Three-spin clusters in a Heisenberg magnet on an open chain of nine sites

Site i has spin sᵢ and spin vector Sᵢ (ħ = 1). Enclose the lowest eigenvalue E₀ of
  (a) H = S₁·S₂ + S₂·S₃ + S₃·S₄ + 3S₄·S₅ + 3S₅·S₆ + S₆·S₇ + 3S₇·S₈ + 3S₈·S₉, with all spins 1/2
  (b) H = 2S₁·S₂ + 3S₂·S₃ + 3S₃·S₄ + 2S₄·S₅ + 2S₅·S₆ + 3S₆·S₇ + 3S₇·S₈ + 2S₈·S₉, with all spins 1/2

Bounds are rounded outwards (lower ones down, upper ones up). Percentages come from the rounded numbers as printed.

(a) Giving each term its own lowest eigenvalue, E₀ ≥ −12. On the doublets of three spins ½, the swaps 2Sᵢ·Sⱼ + ½ act as reflections in mirrors 60° apart. So a cluster with couplings u, v, w has the levels −(u + v + w)/4 ± R/2, with R² = u² + v² + w² − uv − uw − vw, and a quartet at (u + v + w)/4. Split H into these parts:
  S₁·S₂ + S₂·S₃ has R² = 1 + 1 − 1 = 1, minimum −1
  S₃·S₄ + S₄·S₅ has R² = 1, minimum −1
  2S₄·S₅ + 2S₅·S₆ has R² = 4 + 4 − 4 = 4, minimum −2
  S₅·S₆ + S₆·S₇ has R² = 1, minimum −1
  3S₇·S₈ + 3S₈·S₉ has R² = 9 + 9 − 9 = 9, minimum −3
The shared terms add up: 1 + 2 = 3 for S₄·S₅; 2 + 1 = 3 for S₅·S₆. So E₀ ≥ −8.

For an upper bound, take −4a + 4b + 3c + 3d, where a = (1,2)(3,4)(5,6)(7,8), b = (1,2)(3,4)(5,6)(8,9), c = (1,2)(3,6)(4,5)(7,8), d = (1,2)(4,5)(6,7)(8,9) are products of singlets (↑↓ − ↓↑)/√2, with the free spin up. Between two of them, Sᵢ·Sⱼ is −3/4 or 3/4 times the overlap if their bonds link i to j in an odd or even number of steps, and otherwise 0. So
  ⟨a|H|a⟩ = (3/4)(−1 − 1 − 3 − 3) = −6
  ⟨a|b⟩ = −1/2, ⟨a|H|b⟩ = (−3/8)(−1 − 1 − 3 − 3 − 3) = 33/8
  ⟨a|c⟩ = −1/2, ⟨a|H|c⟩ = (−3/8)(−1 − 1 − 3 − 3 − 3) = 33/8
  ⟨a|d⟩ = −1/8, ⟨a|H|d⟩ = (−3/32)(−1 − 1 − 3 − 3 − 1 − 3 − 3) = 45/32
  ⟨b|H|b⟩ = (3/4)(−1 − 1 − 3 − 3) = −6
  ⟨b|c⟩ = 1/4, ⟨b|H|c⟩ = (3/16)(−1 − 1 − 3 − 3 − 3 − 3) = −21/8
  ⟨b|d⟩ = 1/4, ⟨b|H|d⟩ = (3/16)(−1 − 1 − 3 − 3 − 1 − 3) = −9/4
  ⟨c|H|c⟩ = (3/4)(−1 − 3 − 3) = −21/4
  ⟨c|d⟩ = 1/4, ⟨c|H|d⟩ = (3/16)(−1 − 3 − 1 − 3 − 3) = −33/16
  ⟨d|H|d⟩ = (3/4)(−1 − 3 − 1 − 3) = −6
and ⟨H⟩ = [16·(−6) − 32·(33/8) − 24·(33/8) − 24·(45/32) + 16·(−6) + 24·(−21/8) + 24·(−9/4) + 9·(−21/4) + 18·(−33/16) + 9·(−6)]/[16 − 32·(−1/2) − 24·(−1/2) − 24·(−1/8) + 16 + 24·(1/4) + 24·(1/4) + 9 + 18·(1/4) + 9] = −1899/260 ≤ −7.3038.

Hence −8 ≤ E₀ ≤ −7.3038, a gap of 9.5% of the trial energy's depth below the spectrum's mean (at 0). Numerically (uncertified) E₀ ≈ −7.5826, so the lower bound has 60% of the slack.

(b) Term by term, E₀ ≥ −15. Split H into these parts:
  2S₁·S₂ + 2S₂·S₃ has R² = 4, minimum −2
  S₂·S₃ + S₃·S₄ has R² = 1, minimum −1
  2S₃·S₄ + 2S₄·S₅ has R² = 4, minimum −2
  2S₅·S₆ + 2S₆·S₇ has R² = 4, minimum −2
  S₆·S₇ + S₇·S₈ has R² = 1, minimum −1
  2S₇·S₈ + 2S₈·S₉ has R² = 4, minimum −2
Here 2 + 1 = 3 for S₂·S₃, S₆·S₇; 1 + 2 = 3 for S₃·S₄, S₇·S₈. So E₀ ≥ −10.

For an upper bound, take 2a + 2b + 2c − d, where a = (1,2)(3,4)(5,6)(7,8), b = (1,2)(3,4)(6,7)(8,9), c = (2,3)(4,5)(6,7)(8,9), d = (1,4)(2,3)(5,6)(7,8). So
  ⟨a|H|a⟩ = (3/4)(−2 − 3 − 2 − 3) = −15/2
  ⟨a|b⟩ = 1/4, ⟨a|H|b⟩ = (3/16)(−2 − 3 − 2 − 3 − 3 − 2) = −45/16
  ⟨a|c⟩ = 1/16, ⟨a|H|c⟩ = (3/64)(−2 − 3 − 3 − 2 − 2 − 3 − 3 − 2) = −15/16
  ⟨a|d⟩ = −1/2, ⟨a|H|d⟩ = (−3/8)(−2 − 3 − 3 − 2 − 3) = 39/8
  ⟨b|H|b⟩ = (3/4)(−2 − 3 − 3 − 2) = −15/2
  ⟨b|c⟩ = 1/4, ⟨b|H|c⟩ = (3/16)(−2 − 3 − 3 − 2 − 3 − 2) = −45/16
  ⟨b|d⟩ = −1/8, ⟨b|H|d⟩ = (−3/32)(−2 − 3 − 3 − 2 − 3 − 3 − 2) = 27/16
  ⟨c|H|c⟩ = (3/4)(−3 − 2 − 3 − 2) = −15/2
  ⟨c|d⟩ = −1/8, ⟨c|H|d⟩ = (−3/32)(−3 − 2 − 2 − 3 − 3 − 2) = 45/32
  ⟨d|H|d⟩ = (3/4)(−3 − 2 − 3) = −6
and ⟨H⟩ = [4·(−15/2) + 8·(−45/16) + 8·(−15/16) − 4·(39/8) + 4·(−15/2) + 8·(−45/16) − 4·(27/16) + 4·(−15/2) − 4·(45/32) − 6]/[4 + 8·(1/4) + 8·(1/16) − 4·(−1/2) + 4 + 8·(1/4) − 4·(−1/8) + 4 − 4·(−1/8) + 1] = −1443/164 ≤ −8.7987.

Hence −10 ≤ E₀ ≤ −8.7987, a gap of 14% of the trial energy's depth below the spectrum's mean (at 0). Numerically E₀ ≈ −9.2175, so the lower bound has 65% of the slack.